At which order in the interaction does each density-matrix bound fail? Silylsilylene (H₃SiSiH) with Si1–Si2 at 4.8 Å, (6e, 6o)

The model geometry is Cs, with these bond lengths in Å: Si1–Si2 2.40; Si1–H1 1.53; Si2–H2, Si2–H4 1.50; Si2–H3 1.49. Angles: H3–Si2–Si1 119°, H2–Si2–Si1 108°, H1–Si1–Si2 93°. Dihedrals: H2–Si2–Si1–H1 −123°, H3–Si2–Si1–H1 0°. From there Si1–Si2 is set to 4.8 Å, the pieces moving rigidly. H is the Coulomb Hamiltonian of 6 electrons in the 6 active orbitals of a ¹A′ CASSCF/cc-pVDZ solution, with 13 inner orbitals (10 a′, 3 a″) kept full. The orbitals listed are the canonical Hartree–Fock orbitals of this H. This finite model is defined by its integrals in double precision, and its lower bounds say nothing about the continuum.

Orbitals (Cs labels; main atomic weights):
1 (a′): σ(Si1–H1); Si1 3s 62%, H1 1s 32%
2 (a′): σ(Si1–H1); Si1 3p 48%, Si1 3s 28%
3 (a′): σ(Si1–Si2); Si2 3p 44%, Si1 3p 43%
4 (a′): σ*(Si1–Si2); Si1 3p 56%, Si2 3p 32%
5 (a″): Si1 3p
6 (a′): σ*(Si1–H1); Si1 3p 45%, H1 1s 43%

The determinant Φ with occupations |222000⟩ lies at −579.9563 hartree. E is H's lowest singlet eigenvalue, in millihartree (mEh) from there, and −E will be called the correlation energy. Now let F be Φ's Fock operator and H(λ) = F + λ(H − F), with integrals again in double precision. E(λ) is its lowest singlet eigenvalue minus ⟨Φ|H(λ)|Φ⟩. How do the lower bounds on E(λ)/λ² depend on λ?

Energy bounds are rounded outwards (lower ones down, upper ones up). The gaps and percentages that follow come from the printed numbers, and are rounded up where marked ≤.

⟨H⟩ is linear in the one- and two-electron density matrices (the moments), so its minimum under conditions that every state obeys is a lower bound, here certified in interval arithmetic. The minimizing moments are called the optimum. With annihilators a, occupations n = a†a and their total N, ⟨B†B⟩ ≥ 0 for any linear combination B of monomials aa (D), a†a† (Q) or a†a (G). For aaa (T1) or a†aa (T2), the three-electron terms cancel in ⟨B†B + BB†⟩ ≥ 0. The moments are spin-invariant, and obey the sum rules ⟨X(N − 6)⟩ = ⟨XS_z⟩ = 0 for X = 1 or a†a.

The orbital energies are −657, −403, −212, −41, 89, 415 mEh. As λ → 0, E/λ² tends to the MP2 energy. In it, moving electrons i,j → a,b gives −c(x² + y² − xy)/Δ, with the repulsion integrals x = (i,a|j,b) and y = (i,b|j,a), the rise Δ in orbital energies, and c = 1, 2 or 4 orderings of the indices. The largest terms are:
3,3 → 4,4: (3,4|3,4) = 124, so −124²/342 = −45.0
2,2 → 6,6: (2,6|2,6) = 88, so −88²/1636 = −4.7
2,2 → 5,5: (2,5|2,5) = 60, so −60²/984 = −3.7
1,2 → 5,5: (1,5|2,5) = −48, so −2×48²/1238 = −3.7
1,1 → 6,6: (1,6|1,6) = 77, so −77²/2144 = −2.8
1,2 → 6,6: (1,6|2,6) = 45, so −2×45²/1890 = −2.1
1,1 → 5,5: (1,5|1,5) = 47, so −47²/1492 = −1.5
From unrounded integrals, all terms add up to −66.48 (uncertified).

Bounds on E/λ², from above by the numerically exact full-CI state Ψ, with each gap as a share of that correlation energy. Pauli caps each spin orbital at one electron, and – was not solved.
λ | weight of Φ | upper | D+Pauli | DQ | DG | DQG | DQG+T1 | DQG+T1+T2
1/32 | 0.99985 | −67.792 | −17842 (26219%) | −99.1 (46%) | −73.50 (8.4%) | −70.06 (3.3%) | −68.336 (0.80%) | –
1/16 | 0.99937 | −69.157 | −9194 (13194%) | −100.3 (45%) | −75.07 (8.6%) | −71.48 (3.4%) | −69.712 (0.80%) | –
1/8 | 0.9972 | −72.0400 | −4870 (6660%) | −102.7 (43%) | −78.42 (8.9%) | −74.48 (3.4%) | −72.622 (0.81%) | −72.0402 (≤ 0.00028%)
1/4 | 0.9867 | −78.4526 | −2701 (3343%) | −108.3 (38%) | −86.04 (9.7%) | −81.20 (3.5%) | −79.111 (0.84%) | −78.4533 (0.00089%)
1/2 | 0.9243 | −93.8968 | −1591 (1594%) | −123.7 (32%) | −104.92 (12%) | −97.56 (3.9%) | −94.792 (0.95%) | −93.9022 (0.0058%)
1 | 0.606 | −127.0524 | −1002 (689%) | −171.4 (35%) | −144.97 (14%) | −133.40 (5.0%) | −128.518 (1.2%) | −127.1091 (0.045%)
2 | 0.063 | −189.82 | −653 (244%) | −412 (117%) | −215.8 (14%) | −206.33 (8.7%) | −196.52 (3.5%) | −192.42 (1.4%)
−1/2 | 0.9801 | −50.6157 | −1985 (3822%) | −87.9 (74%) | −55.23 (9.1%) | −52.380 (3.5%) | −51.117 (0.99%) | −50.6174 (0.0034%)
−1 | 0.950 | −40.9650 | −1128 (2654%) | −92.0 (125%) | −45.18 (10%) | −42.524 (3.8%) | −41.494 (1.3%) | −40.9714 (0.016%)
seconds at λ = 1 | – | – | 0.07 | 0.1 | 0.1 | 0.2 | 0.3 | 1

If a gap in E goes as λᵖ, then doubling λ multiplies the gap in E/λ² by 2ᵖ⁻².
conditions | λ | p
D+Pauli | 1/32 to 1/16 | 2 + log₂(9124.843/17774.208) = 1.0
DQ | 1/32 to 1/16 | 2 + log₂(31.143/31.308) = 2.0
DG | 1/32 to 1/16 | 2 + log₂(5.913/5.708) = 2.1
DQG | 1/32 to 1/16 | 2 + log₂(2.323/2.268) = 2.0
DQG+T1 | 1/32 to 1/16 | 2 + log₂(0.555/0.544) = 2.0
To judge by these couplings: D+Pauli fails already at first order; DQ, DG, DQG and DQG+T1 get the second-order (MP2) term wrong; DQG+T1+T2 is too tight to measure.

An eigenvalue is the least value of a condition's mean square over B with coefficients of norm 1. These are uncertified, like the moments below (– if above −10⁻⁵).
λ | 1/8 | 1/4 | 1/2 | 1 | 2 | −1/2 | −1
G at the DQ optimum | −0.0043 | −0.018 | −0.064 | −0.35 | −1.8 | −0.040 | −0.15
T1 at the DQG optimum | −0.00006 | −0.00029 | −0.0018 | −0.016 | −0.093 | −0.00074 | −0.0022
T2 at the DQG optimum | −0.00010 | −0.00045 | −0.0025 | −0.025 | −0.14 | −0.0013 | −0.0036

At λ = 1/4, the DQ optimum violates G, for example on orbitals 2 [σ(Si1–H1)], 3 [σ(Si1–Si2)], 4 [σ*(Si1–Si2)] and 6 [σ*(Si1–H1)]. Take B₁ = a†₄↑a₃↑, B₂ = a†₃↓a₄↓ and B₃ = a†₂↑a₆↑.
rounded mean of | Ψ | DQ
B₁†B₁ = n₃↑(1−n₄↑) = n₃↑ − n₃↑n₄↑ | 0.9878 | 0.9888
B₂†B₂ = (1−n₃↓)n₄↓ = n₄↓ − n₃↓n₄↓ | 0.0121 | 0.0112
B₃†B₃ = (1−n₂↑)n₆↑ = n₆↑ − n₂↑n₆↑ | 0.0003 | 0.0012
B₁†B₂ = a†₃↑a₄↑a†₃↓a₄↓ = a†₃↑a†₃↓a₄↓a₄↑ | −0.1090 | −0.1091
B₁†B₃ = a†₃↑a₄↑a†₂↑a₆↑ = −a†₂↑a†₃↑a₆↑a₄↑ | 0.0018 | 0.0435
B₂†B₃ = a†₄↓a₃↓a†₂↑a₆↑ = −a†₂↑a†₄↓a₆↑a₃↓ | −0.0002 | 0.0003
For B = B₁ + 5B₂ − 5B₃, the last column gives ⟨B†B⟩ = 0.9888 + 25×0.0112 + 25×0.0012 − 10×0.1091 − 10×0.0435 − 50×0.0003 = −0.2422, against 0.1998 in Ψ.

At λ = 1/4, the DQG optimum violates T1, for example on orbitals 1, 2 [σ(Si1–H1)], 4 [σ*(Si1–Si2)] and 5 [Si1 3p]. Take B₁ = a₅↓a₄↑a₂↑ and B₂ = a₅↓a₄↑a₁↑ (braces are anticommutators).
rounded mean of | Ψ | DQG
{B₁†, B₁} = n₂↑n₄↑n₅↓ + (1−n₂↑)(1−n₄↑)(1−n₅↓) = 1 − n₂↑ − n₄↑ − n₅↓ + n₂↑n₄↑ + n₂↑n₅↓ + n₄↑n₅↓ | 0.00026 | 0.00020
{B₂†, B₂} = n₁↑n₄↑n₅↓ + (1−n₁↑)(1−n₄↑)(1−n₅↓) | 0.00016 | 0.00006
{B₁†, B₂} = [n₄↑n₅↓ − (1−n₄↑)(1−n₅↓)]a†₂↑a₁↑ = −(1 − n₄↑ − n₅↓)a†₂↑a₁↑ | 0.00017 | 0.00023
In the last column the cross term's size exceeds the Cauchy–Schwarz limit √(0.00020×0.00006) = 0.00011. For B = B₁ − B₂, ⟨B†B + BB†⟩ = 0.00020 + 0.00006 − 2×0.00023 = −0.00020, against 0.00008 in Ψ.

At λ = 1/4, the DQG optimum violates T2, for example on orbitals 1, 2 [σ(Si1–H1)], 4 [σ*(Si1–Si2)] and 6 [σ*(Si1–H1)]. Take B₁ = a†₄↑a₆↑a₁↑ and B₂ = a†₄↑a₆↑a₂↑.
rounded mean of | Ψ | DQG
{B₁†, B₁} = n₁↑(1−n₄↑)n₆↑ + (1−n₁↑)n₄↑(1−n₆↑) = n₄↑ − n₁↑n₄↑ + n₁↑n₆↑ − n₄↑n₆↑ | 0.00034 | 0.00030
{B₂†, B₂} = n₂↑(1−n₄↑)n₆↑ + (1−n₂↑)n₄↑(1−n₆↑) | 0.00023 | 0.00007
{B₁†, B₂} = [(1−n₄↑)n₆↑ − n₄↑(1−n₆↑)]a†₁↑a₂↑ = −(n₄↑ − n₆↑)a†₁↑a₂↑ | −0.00022 | −0.00027
In the last column the cross term's size exceeds the Cauchy–Schwarz limit √(0.00030×0.00007) = 0.00014. For B = B₁ + B₂, ⟨B†B + BB†⟩ = 0.00030 + 0.00007 − 2×0.00027 = −0.00017, against 0.00013 in Ψ.

At λ = 2, the DQ optimum violates G, for example on orbitals 1, 2 [σ(Si1–H1)] and 6 [σ*(Si1–H1)]. Take B₁ = a†₆↑a₂↑ and B₂ = a†₁↑a₂↑.
rounded mean of | Ψ | DQ
B₁†B₁ = n₂↑(1−n₆↑) = n₂↑ − n₂↑n₆↑ | 0.307 | 0.088
B₂†B₂ = (1−n₁↑)n₂↑ = n₂↑ − n₁↑n₂↑ | 0.112 | −0.084
B₁†B₂ = −n₂↑a†₁↑a₆↑ | −0.001 | −0.491
The last column's −0.084 for B₂ is already impossible, and the cross term makes it worse. For B = B₁ + B₂, ⟨B†B⟩ = 0.088 − 0.084 − 2×0.491 = −0.978, against 0.417 in Ψ.

At λ = −1, the DG optimum violates Q, for example on orbitals 2 [σ(Si1–H1)], 3 [σ(Si1–Si2)] and 4 [σ*(Si1–Si2)]. Take B₁ = a†₂↑a†₂↓ and B₂ = a†₃↑a†₄↓.
rounded mean of | Ψ | DG
B₁†B₁ = (1−n₂↑)(1−n₂↓) = 1 − n₂↑ − n₂↓ + n₂↑n₂↓ | 0.0038 | 0.0040
B₂†B₂ = (1−n₃↑)(1−n₄↓) = 1 − n₃↑ − n₄↓ + n₃↑n₄↓ | 0.0014 | 0.0018
B₁†B₂ = a₂↓a₂↑a†₃↑a†₄↓ = a†₃↑a†₄↓a₂↓a₂↑ | −0.0006 | 0.0056
In the last column the cross term's size exceeds the Cauchy–Schwarz limit √(0.0040×0.0018) = 0.0027. For B = B₁ − B₂, ⟨B†B⟩ = 0.0040 + 0.0018 − 2×0.0056 = −0.0054, against 0.0064 in Ψ.

The DQ gap is 2.5 times the DG gap with repulsion (λ = 1), and 12 times it with attraction (λ = −1).